Anticommuting sets for a compass model on an infinite sawtooth chain

Each site has a spin ½ with Pauli matrices X, Y, Z, and a string is a product of these. H is the sum of h over all shifts of the site numbers by multiples of 2. Enclose the ground-state energy per cell, e₀, for
  (a) h = −3Y₁Y₂ + X₁X₃ − 3Z₂Z₃
  (b) h = Y₁Y₂ + Z₁Z₃ + X₂X₃
  (c) h = −Z₁Z₂ − X₁X₃ − 4Y₂Y₃
  (d) h = −2Z₁Z₂ + X₁X₃ + Y₂Y₃

Bounds are rounded outwards (lower ones down, upper ones up). Percentages come from the rounded numbers as printed.

(a) Giving each term its own lowest eigenvalue, e₀ ≥ −7. After averaging the state over shifts, a string and its shifts have the same mean. These terms anticommute:
  Y₁Y₂ with X₁X₃, Z₂Z₃
  X₁X₃ with Z₂Z₃, Y₃Y₄
  Z₂Z₃ with Y₃Y₄, X₃X₅
A sum Σ aP of mutually anticommuting strings squares to Σ a², so it is at least −√(Σ a²). Splitting the terms into such groups,
  −3Y₁Y₂ + X₁X₃ − 3Z₂Z₃ ≥ −√(9 + 1 + 9) = −√19
and e₀ ≥ −√19 ≥ −4.3589.

For an upper bound, take the state (unnormalized, with Z = 1 on ↑), repeated every two sites:
  |↑↑⟩ − 4|↓↓⟩ on sites 1 and 2, with ⟨X₁⟩ = 0, ⟨Z₁⟩ = ⟨Z₂⟩ = −15/17, ⟨Y₁Y₂⟩ = 8/17
A term's mean is the product of its parts' means in the blocks. This gives ⟨h⟩ = −3·(8/17) − 3·(−15/17)·(−15/17) = −1083/289 ≤ −3.7474.

Hence −4.3589 ≤ e₀ ≤ −3.7474, a gap of 16% of the trial energy's depth below the spectrum's mean (at 0). A ring of 12 sites gives −3.935 (uncertified).

(b) Term by term, e₀ ≥ −3. These terms anticommute:
  Y₁Y₂ with Z₁Z₃, X₂X₃
  Z₁Z₃ with X₂X₃, Y₃Y₄
  X₂X₃ with Y₃Y₄, Z₃Z₅
Grouping the terms,
  Y₁Y₂ + X₂X₃ + Z₁Z₃ ≥ −√(1 + 1 + 1) = −√3
and e₀ ≥ −√3 ≥ −1.7321.

For an upper bound, take these blocks side by side, repeated every four sites:
  2|↑↑⟩ + 2i|↓↑⟩ − |↓↓⟩ on sites 2 and 3, with ⟨Y₂⟩ = 8/9, ⟨Y₃⟩ = 4/9, ⟨Z₃⟩ = 7/9, ⟨X₂X₃⟩ = −4/9
  |↑↑⟩ − 2i|↑↓⟩ − 2|↓↓⟩ on sites 4 and 5, with ⟨Y₄⟩ = −8/9, ⟨Y₅⟩ = ⟨X₄X₅⟩ = −4/9, ⟨Z₅⟩ = −7/9
The terms of h and of its shift by 2 give e₀ ≤ [(−4/9)·(8/9) + (−7/9)·(7/9) − 4/9 + (4/9)·(−8/9) + (7/9)·(−7/9) − 4/9]/2 = −13/9 ≤ −1.4444.

Hence −1.7321 ≤ e₀ ≤ −1.4444, a gap of 20% of the trial energy's depth below the spectrum's mean (at 0). A ring of 12 sites gives −1.520.

(c) Term by term, e₀ ≥ −6. These terms anticommute:
  Z₁Z₂ with X₁X₃, Y₂Y₃
  X₁X₃ with Y₂Y₃, Z₃Z₄
  Y₂Y₃ with Z₃Z₄, X₃X₅
Grouping the terms,
  −Z₁Z₂ − X₁X₃ − 4Y₂Y₃ ≥ −√(1 + 1 + 16) = −3√2
and e₀ ≥ −3√2 ≥ −4.2427.

For an upper bound, take the uniform mixture with Y₂Y₃ = 1, repeated every two sites. Only products of the fixed strings have nonzero means, so ⟨Z₁Z₂⟩ = ⟨X₁X₃⟩ = 0. This gives ⟨h⟩ = −4.

Hence −4.2427 ≤ e₀ ≤ −4, a gap of 6.1% of the trial energy's depth below the spectrum's mean (at 0). A ring of 12 sites gives −4.125.

(d) Term by term, e₀ ≥ −4. Grouping the terms,
  −2Z₁Z₂ + X₁X₃ + Y₂Y₃ ≥ −√(4 + 1 + 1) = −√6
and e₀ ≥ −√6 ≥ −2.4495.

For an upper bound, start from the uniform mixture with Z₁Z₂ = Z₃Z₄ = 1, repeated every four sites. With c = cos θ and s = sin θ, U = exp(iθG/2) has U†PU = cP + i·sPG if P anticommutes with G. Apply U, with all its repeats, in turn for
  G = Y₁Z₂X₃, c₁ = 24/25, s₁ = 7/25
  G = Y₂X₃Z₄, c₂ = 24/25, s₂ = −7/25
  G = Y₄X₅Z₆, c₃ = 40/41, s₃ = −9/41
Only products of the fixed strings have nonzero means in the starting state, so ⟨Z₁Z₂⟩ = ⟨Z₃Z₄⟩ = c₁c₂c₃ = 4608/5125, ⟨X₁X₃⟩ = −s₁ = −7/25, ⟨Y₂Y₃⟩ = c₁s₂c₃ = −1344/5125, ⟨X₃X₅⟩ = 0, ⟨Y₄Y₅⟩ = c₁c₂s₃ = −5184/25625. The terms of h and of its shift by 2 give e₀ ≤ [−2·(4608/5125) − 7/25 − 1344/5125 − 2·(4608/5125) − 5184/25625]/2 ≤ −2.1705.

Hence −2.4495 ≤ e₀ ≤ −2.1705, a gap of 13% of the trial energy's depth below the spectrum's mean (at 0). A ring of 12 sites gives −2.253.